15 repelling beads joined by 14 springs into a star with arms of 1, 1, 4, 4 and 4 springs

Classical beads a to o move in three dimensions. Each of the springs ab, bc, cd, de, ef, eg, eh, el, hi, ij, jk, lm, mn, no has the energy r²/2, and each of the 105 pairs of beads adds 1/r³, r being their distance. Springs can cross. Enclose the lowest energy E₀.

Bounds are rounded outwards (lower ones down, upper ones up), the best c down, and energies in other dimensions up. Unless stated otherwise, gaps come from the printed bounds.

For any w > 0, 1/r³ ≥ m(w) − wr²/2 with m = (5/2)(w/3)^(3/5), and equality at w = 3/r⁵. Giving each pair a weight w leaves Σ m(w) plus a quadratic form in the positions, with the matrix Ω = L − L(w), where L is the springs' graph Laplacian and L(w) that of the weights. So Ω ⪰ 0 proves E₀ ≥ Σ m(w).

Equal weights. The degrees are 1, 2, 2, 2, 5, 1, 1, 2, 2, 2, 1, 2, 2, 2, 1, and det(λ − L) = λ(λ − 1)⁴(λ³ − 6λ² + 9λ − 1)²(λ⁴ − 12λ³ + 45λ² − 58λ + 15). Its lowest nonzero root, 0.1206, must cover the eigenvalue 15w of L(w), so w = 0.00804 and E₀ ≥ 7.51.

Paths. There are 14, 19, 18, 18, 18, 9, 6, 3 pairs at graph distances D = 1, 2, 3, 4, 5, 6, 7, 8. Try w = c/D⁵. By Cauchy–Schwarz a pair's r² is at most D times the sum of r² along a shortest path, so it loads each spring there by c/D⁴, shared equally among such paths. The loads, divided by c, are
de eh el: 1 + 5/16 + 7/81 + 9/256 + 10/625 + 6/1296 + 4/2401 + 2/4096 = 1.4569
ef eg: 1 + 4/16 + 3/81 + 3/256 + 3/625 = 1.3036
cd hi lm: 1 + 2/16 + 6/81 + 7/256 + 8/625 + 6/1296 + 4/2401 + 2/4096 = 1.246
bc ij mn: 1 + 2/16 + 2/81 + 5/256 + 6/625 + 4/1296 + 4/2401 + 2/4096 = 1.1841
ab jk no: 1 + 1/16 + 1/81 + 1/256 + 4/625 + 2/1296 + 2/2401 + 2/4096 = 1.088
Loads up to 1 keep Ω ⪰ 0, so c ≈ 0.6864. The unrounded c gives m ≈ 1.0319, 0.1290, 0.0382, 0.0161, 0.0083, 0.0048, 0.0030, 0.0020 and E₀ ≥ 18.09. Testing Ω directly allows c = 0.7834, for 19.58.

Free weights. E is convex in the Gram matrix of the beads, so its minimum in 14 dimensions is easy to find, and its unrounded distances give the best w, here rounded down.
pairs | D | r | w | m | r in 3D
ab jk no | 1 | 1.267 | 0.919 | 1.2293 | 1.27
bc ij mn | 1 | 1.292 | 0.833 | 1.1589 | 1.29
cd hi lm | 1 | 1.313 | 0.768 | 1.1038 | 1.31
de eh el | 1 | 1.411 | 0.535 | 0.8885 | 1.42
ef eg | 1 | 1.362 | 0.639 | 0.9885 | 1.37
ac ik mo | 2 | 2.559 | 0.0273 | 0.1491 | 2.56
bd hj ln | 2 | 2.605 | 0.025 | 0.1414 | 2.61
ce ei em | 2 | 2.723 | 0.02 | 0.1237 | 2.74
df dg fh fl gh gl | 2 | 2.167 | 0.0628 | 0.2457 | 1.98
dh dl hl | 2 | 2.291 | 0.0475 | 0.2078 | 2.46
fg | 2 | 2.114 | 0.0709 | 0.2643 | 2.74
ad hk lo | 3 | 3.872 | 0.00344 | 0.0430 | 3.87
be ej en | 3 | 4.014 | 0.00287 | 0.0386 | 4.03
cf cg fi fm gi gm | 3 | 3.282 | 0.00787 | 0.0707 | 3.06
ch cl di dm hm il | 3 | 3.458 | 0.00606 | 0.0604 | 3.66
ae ek eo | 4 | 5.280 | 0.00073 | 0.0170 | 5.29
bf bg fj fn gj gn | 4 | 4.480 | 0.00166 | 0.0278 | 4.25
bh bl dj dn hn jl | 4 | 4.685 | 0.00132 | 0.0242 | 4.90
ci cm im | 4 | 4.467 | 0.00168 | 0.0280 | 4.74
af ag fk fo gk go | 5 | 5.694 | 0.000501 | 0.0135 | 5.47
ah al dk do ho kl | 5 | 5.916 | 0.000413 | 0.0121 | 6.13
bi bm cj cn in jm | 5 | 5.590 | 0.000549 | 0.0143 | 5.89
ai am ck co io km | 6 | 6.751 | 0.000213 | 0.0081 | 7.07
bj bn jn | 6 | 6.621 | 0.000235 | 0.0086 | 6.98
aj an bk bo jo kn | 7 | 7.710 | 0.00011 | 0.0055 | 8.10
ak ao ko | 8 | 8.735 | 0.0000589 | 0.0037 | 9.17
Ω has the diagonal 0.047, 0.212, 0.319, 0.432, 2.046, 0.072, 0.072, 0.432, 0.319, 0.212, 0.047, 0.432, 0.319, 0.212, 0.047, and exact elimination finds only the positive pivots 0.05, 0.07, 0.105, 0.101, 0.279, 0.002, 0.001, 0.225, 0.151, 0.07, 0.0003, 0.07, 0.05, 0.004. So E₀ ≥ 20.55. Weights of 14 digits (0.02 s) give 20.56, and with the best of 150 descents in 3D,
20.56 ≤ E₀ ≤ 20.69.

Relative to the upper bound, the gap is 64% with equal weights, 13% with paths, 5.4% with the best c and 0.63% with free weights. The relaxed optimum spans 4 dimensions (numerically), with Σx² = 72.7, 72.7, 8.63, 2.24 along its principal axes. The trial has Σx² = 80.6, 80.6, 3.76. Of the gap, from unrounded values, 0.2% is the quadratic form Ω, and the tangents lose 99.8%, led by the rows of fg (43.9%), df (33.9%) and dh (8.3%). The best energies found in 1D (52.10) and in 2D (21.17) obey the same bound.